Replacing an exponential by a rational function for an exponential well in three dimensions

(a) A particle in three dimensions has H = −∇² + V with V = 1/r − 20e^(−r) (ħ²/2m = 1). E₀ is its lowest energy with angular momentum ℓ = 1. Enclose E₀ using only rational arithmetic for the lower bound.
(b) As in (a), with V = 1/r − 150e^(−r).

Bounds are rounded outwards (lower ones down, upper ones up). Gaps and percentages come from the rounded numbers as printed.

(a) Writing ψ = rYf(r), with Y a spherical harmonic, makes f a radial function in 5 dimensions, with ∇²f = f″ + 4f′/r and weight r⁴.

For real W(r), integrating ‖f′ + Wf‖² by parts gives H = A†A + U, with A = d/dr + W and U = V + div W − W², where div W = W′ + 4W/r (it is enough to treat f that vanish near r = 0). As A†A ≥ 0, E₀ ≥ inf U, and a number lies under U if the difference can be written with no negative term. Cutting the series of e^r makes the well deeper, so V may be replaced by a rational function under it.

With V ≥ 1/r − 20/(1 + r) and W = 1,
  div W − W² = −(r − 4)/r
  r(r + 1)(U + 6) = 5r² − 10r + 5 = 5(r − 1)² ≥ 0
so E₀ ≥ −6.

With V ≥ 1/r − 20/(1 + r + r²/2) and W = 3/2,
  div W − W² = −3(3r − 8)/(4r)
  r(r² + 2r + 2)(U + 27/8) = 9r³/8 + 37r²/4 − 95r/4 + 14 = (r − 1)²(9r/8 + 19/2) + 2(r − 3/2)² + r/8 ≥ 0
so E₀ ≥ −27/8 > −3.38.

With V ≥ 1/r − 20/(1 + r + r²/2 + r³/6) and W = 3/2,
  div W − W² = −3(3r − 8)/(4r)
  r(r³ + 3r² + 6r + 6)(U + 189/68) = 9r⁴/17 + 146r³/17 + 411r²/17 − 1272r/17 + 42 = (r − 1)²(9r²/17 + 156r/17 + 42) + 8r³/17 ≥ 0
so E₀ ≥ −189/68 > −2.78.

Upper bound. With the true V, f = e^(−ar) has ⟨H⟩ = a² + a/2 − 20(2a/(2a + 1))⁵, least near a = 1.64. For a = 3/2, E₀ ≤ 9/4 + 3/4 − 20(3/4)⁵ = −447/256 < −1.74.

So −2.78 ≤ E₀ ≤ −1.74, a gap of 37% of the kinetic energy (2.79). Numerically (uncertified) E₀ ≈ −1.853. On the same scale the lower bounds −6.00, −3.38 and −2.78 miss it by 149%, 55% and 33%, and the upper by 4.1%.

(b) With V ≥ 1/r − 150/(1 + r) and W = 2(4r + 1)/(r + 1),
  div W − W² = −2(32r³ − 21r − 4)/(r(r + 1)²)
  r(r + 1)²(U + 80) = 16r³ + 11r² − 26r + 9 = (r − 1/2)²(16r + 24) + 3(r − 1)² ≥ 0
so E₀ ≥ −80.

With V ≥ 1/r − 150/(1 + r + r²/2) and W = 82r/(3(r² + 2r + 2)),
  div W − W² = −82(73r² − 24r − 30)/(9(r² + 2r + 2)²)
  r(r² + 2r + 2)²(U + 70) = 70r⁵ + 281r⁴ − 3610r³/9 + 560r²/3 − 116r/3 + 4 = (r − 1/2)²[(r − 1/6)²(70r + 739/3) + 128r² + 113r/9 + 21341/58752] + (52441/2176)(r − 415/1374)² ≥ 0
so E₀ ≥ −70.

Upper bound. With the true V, f = e^(−ar) has ⟨H⟩ = a² + a/2 − 150(2a/(2a + 1))⁵, least near a = 4.57. For a = 9/2, E₀ ≤ 81/4 + 9/4 − 150(9/10)⁵ < −66.0.

So −70.0 ≤ E₀ ≤ −66.0, a gap of 19% of the kinetic energy (20.9). Numerically (uncertified) E₀ ≈ −67.61. On the same scale the lower bounds −80.0 and −70.0 miss it by 59% and 11%, and the upper by 7.7%.